Weighted Anderson clusters for the spin-(1, ½) Heisenberg chain with three-site exchange

Each cell n ∈ ℤ has spins aₙ and bₙ of lengths 1 and ½ (ħ = 1), and

H = Σₙ [aₙ·bₙ + bₙ·aₙ₊₁ + 0.05 {bₙ·aₙ₊₁, aₙ₊₁·bₙ₊₁}],

where braces are an anticommutator. Bound the ground-state energy per cell, e, by sharing each coupling among its copies in a finite cluster, equally and then optimally.

Gaps come from the printed, rounded bounds.

If the translates of K add up to H, then e is at least K's lowest level. All bounds are verified and rounded outwards. On the consecutive sites b₁, a₂, b₂, equal shares give

K = a₂·b₂ + b₁·a₂ + (1/20) {b₁·a₂, a₂·b₂}.

The sectors of K begin at −1.9 for total spin 0 (1 multiplet), −1.025 for 1 (2) and 1.025 for 2 (1). So e ≥ −1.9.

On the consecutive sites a₁, b₁, a₂, b₂ (written a₁…b₂), equal shares give

K = (1/2) (a₁·b₁ + a₂·b₂) + b₁·a₂ + (1/20) {b₁·a₂, a₂·b₂}.

For total spin 1, with a₁ + b₁ and a₁ + b₁ + a₂ of lengths (½, ½), (3/2, ½), (½, 3/2) or (3/2, 3/2), the matrix is [[1/90, 121√2/360, 61√2/360, √10/90], [121√2/360, −47/72, 7/180, 53√5/360], [61√2/360, 7/180, −77/72, 113√5/360], [√10/90, 53√5/360, 113√5/360, −43/180]]. The sectors of K begin at −1.025 for total spin 0 (2 multiplets), −1.542 for 1 (4), −1.029 for 2 (3) and 1.025 for 3 (1). So e ≥ −1.542.

The lowest multiplet has ⟨a₁·b₁⟩ = −0.54 and ⟨a₂·b₂⟩ = −0.96. To first order, moving part of a positive coupling to a copy with a higher mean raises the level. Optimizing and rounding gives

K = 0.9 a₁·b₁ + 0.1 a₂·b₂ + b₁·a₂ + 0.05 {b₁·a₂, a₂·b₂}.

For total spin 1, with a₁ + b₁ and a₁ + b₁ + a₂ of lengths (½, ½), (3/2, ½), (½, 3/2) or (3/2, 3/2), the matrix is [[−47/90, 121√2/360, 13√2/360, √10/90], [121√2/360, −139/360, 7/180, √5/72], [13√2/360, 7/180, −409/360, 113√5/360], [√10/90, √5/72, 113√5/360, 17/180]]. The sectors of K begin at −1.025 for total spin 0, −1.4554 for 1, −1.411 for 2 and 1.025 for 3. So e ≥ −1.456.

Matrix-product states of bond dimension χ give e ≤ −1.400 (χ = 2), −1.4080 (χ = 4) and −1.40829 (χ = 8 to 48). For 10 of the 16 clusters tried, picked by their results, the table has the lower bound with equal shares, that level's total spin, and the bound with optimized shares. A gap is the distance to −1.40829 as a fraction of |e| ≈ 1.40829.

cluster | spins | states | equal shares | total spin | gap | optimized | gap | time
b₁a₂b₂ | 3 | 12 | −1.9 | 0 | 35% | −1.9 | 35% | 0.01 s
a₁…b₂ | 4 | 36 | −1.542 | 1 | 9.5% | −1.456 | 3.4% | 0.01 s
a₁…a₃ | 5 | 108 | −1.440 | 2 | 2.3% | −1.430 | 1.5% | 0.01 s
a₁…b₃ | 6 | 216 | −1.499 | 3/2 | 6.4% | −1.429 | 1.5% | 0.04 s
a₁…a₄ | 7 | 648 | −1.428 | 5/2 | 1.4% | −1.421 | 0.90% | 0.1 s
a₁…b₄ | 8 | 1296 | −1.475 | 2 | 4.7% | −1.420 | 0.83% | 0.3 s
b₁…b₅ | 9 | 2592 | −1.512 | 3/2 | 7.4% | −1.420 | 0.83% | 0.8 s
a₁…a₅ | 9 | 3888 | −1.423 | 3 | 1.0% | −1.4158 | 0.53% | 0.6 s
a₁…b₅ | 10 | 7776 | −1.461 | 5/2 | 3.7% | −1.4154 | 0.50% | 4 s
b₁…b₆ | 11 | 15552 | −1.492 | 2 | 5.9% | −1.4151 | 0.48% | 9 s

So −1.4151 ≤ e ≤ −1.40829. The lower bound comes from the row b₁…b₆, by a separate certificate that is not printed. Optimized, a₁…a₄ already beats the −1.423 of nine spins with equal shares. The cluster b₁…b₅, which cuts a₁·b₁, {b₀·a₁, a₁·b₁} on the left and b₅·a₆, {b₅·a₆, a₆·b₆} on the right, leaves an optimized gap of 0.01171, which is 1.6 times the 0.00751 of a₁…a₅, which cuts b₀·a₁, {b₀·a₁, a₁·b₁} on the left and a₅·b₅, {b₄·a₅, a₅·b₅} on the right. On b₁…b₅ optimizing gains 0.092. With the rest kept equal, reweighting aₙ·bₙ and bₙ·aₙ₊₁ alone recovers 98% of the unrounded gain; {bₙ·aₙ₊₁, aₙ₊₁·bₙ₊₁} alone, 9% (separate gains need not add up).

On b₁…b₆, the rounded shares below, listed from left to right, prove e ≥ −1.41651. This cluster's −1.4151 in the table above uses the shares before rounding. At the optimum, some state of the lowest level gives all copies of a term one mean. The means are uncertified.

term | copies' means at equal shares | new shares | common mean at the optimum | trial state
aₙ·bₙ | −0.72, −0.73, −0.72, −0.71, −0.98 | 0.11, 0.34, 0.38, 0.17, 0 | −0.730 | −0.727
bₙ·aₙ₊₁ | −0.98, −0.71, −0.72, −0.73, −0.72 | 0, 0.17, 0.38, 0.34, 0.11 | −0.730 | −0.727
{bₙ·aₙ₊₁, aₙ₊₁·bₙ₊₁} | 1.33, 0.90, 0.89, 0.90, 1.33 | 0, 0.01, 0.03, 0.01, 0 | 0.909 | 0.907

Periodic rings have the uncertified energies per cell −1.4104 for 4 cells (inside [−1.4151, −1.40829]), −1.4089 for 5 (inside) and −1.4085 for 6 (inside).

With coupling J on {bₙ·aₙ₊₁, aₙ₊₁·bₙ₊₁}, the cluster a₁…b₂ has these rounded best shares. The upper bounds use χ ≤ 16.

J | equal-share bound | shares of aₙ·bₙ | e ≥ | e ≤
0.025 | −1.583 | 0.95, 0.05 | −1.478 | −1.431
0.075 | −1.503 | 0.9, 0.1 | −1.434 | −1.385
0.1 | −1.466 | 5/6, 1/6 | −1.413 | −1.363
0.15 | −1.398 | 0.75, 0.25 | −1.372 | −1.319